Weighted clusters for the spin-3/2 Heisenberg model on a six-coordinated hexagonal net, J = (1, 1)

Spins 3/2 sit on an infinite six-coordinated hexagonal net. Its 3D cell has six sites (A1 to A6), and A3(0,1,0) is A3 shifted by (0,1,0) cells. Each cell's 18 bonds form two symmetry classes:
class 1, J₁ = 1: A1–A2, A1–A6, A2–A6, A3–A4, A3–A5, A4–A5 (making triangles)
class 2, J₂ = 1: A1–A3(0,1,0), A1–A3(0,1,1), A1–A4(−1,0,0), A1–A4(−1,0,1), A2–A3, A2–A3(0,0,1), A2–A5(−1,0,0), A2–A5(−1,0,1), A4–A6, A4–A6(0,0,−1), A5–A6(0,−1,0), A5–A6(0,−1,−1) (making one-dimensional strands)
H = Σ J Sᵢ·Sⱼ counts each bond once, with ħ = 1. Bound the ground-state energy per site, e.

Bounds are rounded outwards (lower ones down, upper ones up). Gaps and percentages come from the printed numbers.

Let c₁, c₂ be the means of ⟨S·S⟩ over each class. Then e = c₁ + 2c₂. Adding angular momenta shows 4c₂ ≥ −21/2 on a four-arm star (A1, A3(0,1,0), A4(−1,0,0), A3(0,1,1), A4(−1,0,1)) and 3c₁ ≥ −21/4 on a triangle (A1, A2, A6). Multiplying by 0.5 and 1/3 and summing gives e ≥ −7.0000.

Any state bounds e from above. These repeat a unit along the given cell vectors, perhaps with commuting or disjoint gates on top, so that interval arithmetic can evaluate them on the infinite lattice.
optimized unit | repeated by | e ≤
18 unentangled spins | (2,1,0) (1,2,0) (0,0,1) | −5.625 + 10⁻⁶
18 spins with 54 commuting gates exp(−iθSᶻSᶻ), one a bond, in local axes | (2,1,0) (1,2,0) (0,0,1) | −6.0151
three 6-site clusters | (2,1,0) (1,2,0) (0,0,1) | −5.7654
three 6-site clusters joined by nine 2-site gates | (2,1,0) (1,2,0) (0,0,1) | −5.8496

For Anderson's cluster bound, spread one cell's total couplings, 6 for c₁ and 12 for c₂, over the matching terms in a cluster, to make an operator W. Averaged over its symmetry copies, ⟨W⟩ = 6e in the ground state, so e ≥ λ/6 for its lowest eigenvalue λ. The weights can be tuned, and other terms added with weights that cancel over equivalent places, since neither changes that average. These are four of 23 clusters tried with tuned weights, each the best trade-off of bound and simplicity in its size range, except III, picked as a weaker contrast:
I, A1 with four of its six neighbours: A1, A2, A6, A3(0,1,0), A3(0,1,1)
II, a square with two of its 14 neighbours: A1, A2, A5(−1,0,0), A4(−1,0,0), A3(−1,0,0), A5(−1,0,1)
III, a hexagon: A1, A2, A3, A2(0,0,−1), A1(0,0,−1), A3(0,1,0)
IV, A1 with its six neighbours and one further site: A1, A2, A6, A3(0,1,0), A3(0,1,1), A4(−1,0,0), A4(−1,0,1), A2(0,1,0)

The table has certified lower bounds on e, with the number of free weights in brackets. The gap is from a row's best bound to the best trial state's energy, relative to that energy's magnitude, 6.0151.
cluster | sites | bonds by class | equal weights | tuned weights | added pair terms | added four-site terms | gap | seconds
I | 5 | 3+2 | −7.3041 | −7.1145 (2) | −7.0693 (4) | none free | 18% | 0.1
II | 6 | 4+3 | −7.5525 | −7.3672 (5) | −7.2772 (18) | −7.2692 (26) | 21% | 1
III | 6 | 2+4 | −8.6965 | none free | none free | none free | 45% | <0.1
IV | 8 | 3+6 | −6.8048 | −6.5100 (4) | −6.4628 (16) | not run | 7.4% | 22
On IV, tuned weights close 37% of the gap from −6.8048 and added pair terms 6.0%. The 5 sites of I beat the 6 of III by 1.6272.

Number the sites of IV from 1 to 8. Each row's terms share its weight evenly.
for | terms | equal weight | mean in a ground state of that W | tuned weight
c₁ | 1–2 | 2 | −0.858 | 2.2
c₁ | 1–3 | 2 | −0.858 | 2.2
c₁ | 2–3 | 2 | −2.750 | 1.6
c₂ | 1–4, 1–5 | 4 | −2.471 | 6
c₂ | 1–6, 1–7 | 4 | −2.572 | 5.9
c₂ | 4–8, 5–8 | 4 | −2.931 | 0.1
Equal weights let c₁ be −2.750 on 2–3 but −0.858 on the equivalent 1–3. Tuning gives these two terms the weights 1.6 and 2.2, and both means become −1.366 in a mixture of the tuned W's lowest states. For total Sᶻ = 2, 3, 4, 5, 6, W's lowest levels are −39.0650, −39.0650, −39.0650, −39.0574, −38.9238, and no other sector goes below the least of them. With these rounded weights, interval Cholesky factorization proves W ≥ −39.0651, so e ≥ −6.5109. The table's −6.5100 comes from a separate certificate, with the weights tuned to seven decimals.

That optimum still tells apart operators that the lattice makes equivalent. Added terms equalize the set below, the best of up to four tried, using two of the twelve further free weights.
added terms | mean beforehand | weight
(S·S)² on 1–2 | 5.137 | 0.06
(S·S)² on 1–3 | 5.137 | 0.06
(S·S)² on 2–3 | 2.718 | −0.12
The six earlier weights are now 2.37, 2.38, 1.25, 5.96, 5.94, 0.1. With this rounding, W ≥ −38.7824, so e ≥ −6.4638, a gain of 0.0471. The table's −6.4628 comes from a separate certificate, with all 16 free weights tuned to seven decimals.

The best lower bound is the table's entry for IV with added pair terms, whose certificate isn't printed. So −6.4628 ≤ e ≤ −6.0151, which is 0.3901 to 0.8378 below the unentangled state's −5.625.
uncertified mean | optimum of cluster IV | best trial state | difference × coefficient in e
c₁ | −1.3287 | −1.2028 | 0.1259
c₂ | −2.5670 | −2.4061 | 0.3218
The last column adds up to 0.4477, which is cluster IV's gap.

Retuning cluster I, without added terms, at other values of J₂ gives these bounds, beside its uncertified means:
J₂ | e ≥ | c₁ | c₂
0.25 | −2.8654 | −1.55 | −2.63
0.5 | −4.2358 | −1.42 | −2.81
0.75 | −5.6626 | −1.34 | −2.88
1.25 | −8.5803 | −1.23 | −2.94
1.5 | −10.0546 | −1.19 | −2.96
2 | −13.0186 | −1.13 | −2.97
Used as a trial state at another J₂, the original ground state has energy e + (2c₂)(J₂ − 1), which can't be below that row's bound. Since e ≤ −6.0151, J₂ = 2 gives c₂ ≥ (−13.0186 + 6.0151)/2 ≥ −3.502 and J₂ = 0.25 gives c₂ ≤ (−2.8654 + 6.0151)/(−1.5) ≤ −2.099.